Rydberg blockade on a deltoidal icositetrahedron, at detuning Δ = 3

Among 26 atoms, the blockaded pairs are the path 1–2–…–19, the path 20–21–…–26, 1–18, 1–25, 2–17, 2–20, 3–8, 4–7, 4–17, 5–16, 6–11, 6–15, 7–10, 8–20, 9–21, 10–22, 12–15, 12–22, 13–23, 14–19, 14–26, 16–19, 18–26, 20–25, 21–24, 23–26. No such pair may be doubly excited. In units of half the Rabi frequency, H = −Σ σˣᵢ − Δk on the allowed configurations, where k counts excited atoms and Δ = 3. Bound the lowest energy E₀.

Bounds, including those on Hψ/ψ, ⟨k⟩ and the cliques' levels, are rounded outwards (lower ones down, upper ones up) unless marked ≈. Widths come from the printed bounds.

Keeping the blockade only inside the cliques {1,18}, {2,17}, {3,4}, {5,16}, {6,15}, {7,8}, {9,21}, {10,11}, {12,22}, {13,14}, {19}, {20}, {23,24}, {25,26} enlarges the space, which can only lower the energy. Each clique is then a superatom whose drive grows as √size, with lowest level −(3 + √(9 + 4×2))/2 > −3.562 and −(3 + √(9 + 4×1))/2 > −3.303, so E₀ ≥ −12×3.562 − 2×3.303 = −49.35.

Off-diagonal elements are ≤ 0, so E₀ ≥ min Hψ/ψ for any ψ > 0 (Barta). The N(k) configurations with k excitations leave at most F(k) atoms free to be excited. Take ψ = 1.9ᵏ. Then Hψ/ψ (last column) is lowest for an excited set that leaves the most free:
k | N | F | −k/1.9 − 3k − 1.9F ≥
0 | 1 | 26 | −49.4
1 | 26 | 22 | −45.33
2 | 277 | 19 | −43.16
3 | 1580 | 17 | −42.88
4 | 5318 | 15 | −42.61
5 | 11,058 | 13 | −42.34
6 | 14,608 | 11 | −42.06
7 | 12,616 | 10 | −43.69
8 | 7474 | 8 | −43.42
9 | 3310 | 6 | −43.14
10 | 1227 | 5 | −44.77
11 | 388 | 3 | −44.49
12 | 92 | 2 | −46.12
13 | 14 | 1 | −47.75
14 | 1 | 0 | −49.37
So this ψ gives E₀ ≥ −49.40. From above, ψ = 3.5ᵏ weights the rows by N×12.25ᵏ, mostly k = 10 (1.8%), k = 11 (7.0%), k = 12 (20.2%), k = 13 (37.6%) and k = 14 (32.9%). The unrounded weights give ⟨k⟩ ≥ 12.914, so E₀ ≤ −(3 + 2/3.5)⟨k⟩ ≤ −46.12.

Now let ψ be any function of k. Barta gives E₀ ≥ −46.35 if every ratio r(k) = ψ(k+1)/ψ(k) has F(k)r(k) ≤ 46.35 − 3k − k/r(k−1). Rounding each down:
  r(0) = 46.35/26 → 1.782
  r(1) = (46.35 − 3 − 1/1.782)/22 → 1.944
  r(2) = (46.35 − 6 − 2/1.944)/19 → 2.069
  r(3) = (46.35 − 9 − 3/2.069)/17 → 2.111
  r(4) = (46.35 − 12 − 4/2.111)/15 → 2.163
  r(5) = (46.35 − 15 − 5/2.163)/13 → 2.233
  r(6) = (46.35 − 18 − 6/2.233)/11 → 2.333
  r(7) = (46.35 − 21 − 7/2.333)/10 → 2.234
  r(8) = (46.35 − 24 − 8/2.234)/8 → 2.346
  r(9) = (46.35 − 27 − 9/2.346)/6 → 2.585
  r(10) = (46.35 − 30 − 10/2.585)/5 → 2.496
  r(11) = (46.35 − 33 − 11/2.496)/3 → 2.98
  r(12) = (46.35 − 36 − 12/2.98)/2 → 3.161
  r(13) = (46.35 − 39 − 13/3.161)/1 → 3.237
and finally 46.35 − 42 − 14/3.237 ≈ 0.025 ≥ 0. This is a tridiagonal eigenproblem with squared off-diagonals (k+1)F(k) = 26, 44, 57, 68, 75, 78, 77, 80, 72, 60, 55, 36, 26, 14. Rayleigh's upper bound replaces F(k) by its mean (k+1)N(k+1)/N(k), giving 26, 2²×277/26 ≈ 42.6, 3²×1580/277 ≈ 51.3, 4²×5318/1580 ≈ 53.9, 5²×11058/5318 ≈ 52.0, 6²×14608/11058 ≈ 47.6, 7²×12616/14608 ≈ 42.3, 8²×7474/12616 ≈ 37.9, 9²×3310/7474 ≈ 35.9, 10²×1227/3310 ≈ 37.1, 11²×388/1227 ≈ 38.3, 12²×92/388 ≈ 34.1, 13²×14/92 ≈ 25.7, 14²×1/14 ≈ 14.0.

Or each excited atom brings its own factor:
atoms | neighbours | factor | true occupation ≈
1, 3, 5, 9, 11, 13, 19, 24 | 1: {2,18,25} | 2.51 | 0.92
2, 4, 6, 8, 10, 12, 14, 16, 18, 21, 23, 25 | 2: {1,3,17,20} | 1.04 | <0.0001
7, 15, 17, 20, 22, 26 | 7: {4,6,8,10} | 2.51 | 0.92
Of the 57,990 configurations, none is worse than the first of these three:
  none excited, all free: −14×2.51 − 12×1.04 ≥ −47.620
  {1,3,5,7,9,11,13,15,17,19,20,22,24,26} excited, none free: −42 − 14/2.51 ≥ −47.578
  {2,4,6,8,10,12,14,16,18,21,23,25} excited, none free: −36 − 12/1.04 ≥ −47.539
So E₀ ≥ −47.620, against −49.40 with one factor.

Barta's and Rayleigh's bounds, each optimized separately, with parameters counted after symmetry and widths relative to the 4.23891 that driving provably gains below −42:
  ψ(k), from the two tridiagonal eigenvalues (14 parameters, 0.1 s): [−46.3427, −46.1364], 4.9%
  a factor per excited atom (3 parameters, 0.2 s): [−47.5777, −46.2389], 32%
  × a function of k (16 parameters, 0.3 s): [−46.2723, −46.2389], 0.79%
  × a factor per free atom (19 parameters, 0.8 s): [−46.23930, −46.23891], 0.0092%
  × second-neighbour pair factors (24 parameters, 0.6 s): [−46.23917, −46.23891], 0.0061%
  eigenvector (all 57,990 configurations, 0.3 s): [−46.23892, −46.23891]

With 24 parameters, the ψ found by minimizing ⟨H⟩ has min Hψ/ψ ≈ −158.84, while Barta's best ψ has ⟨H⟩ ≈ −46.23891.

Elsewhere ψ(k) gives [−5.48, −5.28] at Δ = −4, [−16.57, −13.32] at Δ = 0, [−34.29, −33.50] at Δ = 2 and [−280.70, −280.69] at Δ = 20. For large Δ the ends approach −14Δ − 14/Δ and −14Δ − 14.0/Δ.